Moment hierarchy for the spin-5/2 Heisenberg model on the J₁–J₂ triangular lattice, J = (1, 1)

Spins 5/2 sit on the infinite J₁–J₂ triangular lattice. Its 2D cell has one site (A), and A(1,0) is A shifted by (1,0) cells. Each cell's six bonds form two symmetry classes:
class 1, J₁ = 1: A–A(1,0), A–A(0,1), A–A(1,−1) (first neighbours, making a connected net)
class 2, J₂ = 1: A–A(1,1), A–A(2,−1), A–A(1,−2) (second neighbours, making separate nets)
H = Σ J Sᵢ·Sⱼ counts each bond once, with ħ = 1. Bound the ground-state energy per site, e.

Bounds and proved ranges are rounded outwards (lower ends down, upper ends up), and a tiny safety margin can shift even round values. Gaps and percentages come from the printed numbers.

Let c₁, c₂ be the means of ⟨S·S⟩ over each class. Then e = 3c₁ + 3c₂. Adding angular momenta shows 3c₁ + 3c₂ ≥ −35/2 on a tetrahedron (A, A(1,0), A(0,−1), A(−1,1)). Multiplying by 1 gives e ≥ −17.5000.

Any state bounds e from above. These repeat a unit along the given cell vectors, perhaps with commuting or disjoint gates on top, so that interval arithmetic can evaluate them on the infinite lattice.
optimized unit | repeated by | e ≤
two unentangled spins | (1,0) (1,−2) | −12.5 + 10⁻⁶
two spins with 12 commuting gates exp(−iθSᶻSᶻ), one a bond, in local axes | (1,0) (1,−2) | −13.2870
two 6-site clusters | (3,0) (2,−4) | −12.8988
two 6-site clusters joined by six 2-site gates | (3,0) (2,−4) | −13.0432

The matrix ⟨P†Q⟩ over any list of operators is positive semidefinite in every state. A ground state averaged over symmetries keeps its energy, so entries can be equated under translations and 12 point operations, and many vanish or coincide by spin symmetries and time reversal. Optimizing over the remaining entries, or moments, is a semidefinite program, whose dual certificate is verified in interval arithmetic. The list is centred on A, with 1 included, and reach is the sum of an operator's sites' distances from the centre, in bonds. For example, with A, A(1,0), A(1,1) as sites 0 to 2, the matrix's real part, summed over components, includes
P \ Q | S₀ | S₁ | S₂ | iS₀×S₁ | iS₀×S₂
S₀ | 35/4 | c₁ | c₂ | −c₁ | −c₂
S₁ | c₁ | 35/4 | c₁ | c₁ | 0
S₂ | c₂ | c₁ | 35/4 | 0 | c₂
iS₀×S₁ | −c₁ | c₁ | 0 | 1225/16 − c₁ − ⟨(S₀·S₁)²⟩ | (35/4)c₁ − Re⟨(S₀·S₁)(S₀·S₂)⟩
iS₀×S₂ | −c₂ | 0 | c₂ | (35/4)c₁ − Re⟨(S₀·S₁)(S₀·S₂)⟩ | 1225/16 − c₂ − ⟨(S₀·S₂)²⟩

rung | operators added (how many) | moments | e ≥ | relative gap to −13.2870 | uncertified c₁, c₂ | seconds
1 | Sᵢ to reach 1 (13) | 6 | −17.5001 | 32% | −2.91, −2.92 | <0.1
2 | Sᵢ to reach 3 (91) | 36 | −17.5001 | 32% | −2.91, −2.92 | <0.1
3 | Sᵢ·Sⱼ on bonds to reach 4 (192) | 263 | −17.5001 | 32% | −2.92, −2.92 | 0.7
4 | Sᵢ×Sⱼ on bonds to reach 3 (114) | 485 | −14.2480 | 7.2% | −2.24, −2.51 | 2
5 | rank-2 SᵢSⱼ on bonds to reach 3 (114) | 485 | −14.2479 | 7.2% | −2.24, −2.51 | 2
6 | products of spins two steps apart to reach 2 (198) | 1282 | −13.7474 | 3.5% | −2.03, −2.56 | 6
7 | Sᵢ to reach 5 (241); Sᵢ·Sⱼ on bonds to reach 6 (450); Sᵢ×Sⱼ on bonds to reach 4 (192); rank-2 SᵢSⱼ on bonds to reach 6 (450) | 3929 | −13.7021 | 3.1% | −2.06, −2.51 | 110
Rank 2 is the symmetric traceless part of the tensor product, and pairs two steps apart get all three products. The levels of a complete multipartite graph of 1 + 2 + 2 + 2 sites require 12c₁ + 6c₂ ≥ −49, but rungs 1, 2 and 3 have −52.44, −52.44 and −52.56. Rung 4 has −41.94.

Starting from rung 6's −13.7474, each group of operators is either dropped or extended by one shell, and the extensions' gains were used to choose rung 7:
operators | e ≥ if dropped | next reach (how many) | moments | e ≥ if extended
Sᵢ | −16.4225 | 4 (157) | 1306 | −13.7179
Sᵢ·Sⱼ on bonds | −13.9290 | 5 (324) | 1652 | −13.7473
Sᵢ×Sⱼ on bonds | −13.9290 | 4 (192) | 1737 | −13.7443
rank-2 SᵢSⱼ on bonds | −13.7475 | 4 (192) | 1737 | −13.7473
products of spins two steps apart | −14.2479 | 3 (666) | 2822 | −13.7405
Dropping Sᵢ costs most, 2.6751 or 581% of that rung's gap. Of the extensions that were run, that of Sᵢ gains most, 0.0295 or 6.4% of that rung's gap. Adding Sᵢ×Sⱼ on bonds gained 3.2521 at first, but only 0.1816 of that is lost by dropping them now.

Rung 7 raises the −17.5000 worked out above to −13.7021, with a separate certificate that isn't printed. So −13.7021 ≤ e ≤ −13.2870, which is 0.7870 to 1.2021 below the unentangled state's −12.5. Minimizing and maximizing a mean under rung 6 and e ≤ −13.2870 bounds it too.
symmetry-averaged mean | rung 7, uncertified | best trial state | proved range
c₁ | −2.061 | −2.176 | −2.406 to −1.294
c₂ | −2.506 | −2.253 | −3.135 to −2.023
S·S on A–A(2,0) (2 steps) | 5.343 | not run | 2.901 to 6.219
S·S on A–A(2,1) (2 steps) | −1.475 | not run | −2.150 to −0.091
S·S on A–A(3,1) (3 steps) | −2.370 | not run | −3.206 to −1.324
S·S on A–A(4,0) (3 steps) | 3.776 | not run | −1.801 to 6.242
S·S on A–A(5,0) (4 steps) | 1.027 | not run | not run

At other values of the spin S, rung 6 and a state with commuting gates, its repeating unit and angles chosen afresh for each row, give these bounds, beside the rung's uncertified means, all divided by S²:
S | e/S² ≥ | e/S² ≤ | relative gap | c₁ | c₂ | S·S on A–A(2,0)
1/2 | −3.0839 | −2.6608 | 16% | −0.39 | −0.64 | 0.60
1 | −2.5254 | −2.3211 | 8.8% | −0.33 | −0.51 | 0.69
3/2 | −2.3415 | −2.2117 | 5.9% | −0.32 | −0.46 | 0.74
2 | −2.2520 | −2.1579 | 4.4% | −0.32 | −0.43 | 0.80
3 | −2.1652 | −2.1046 | 2.9% | −0.33 | −0.40 | 0.86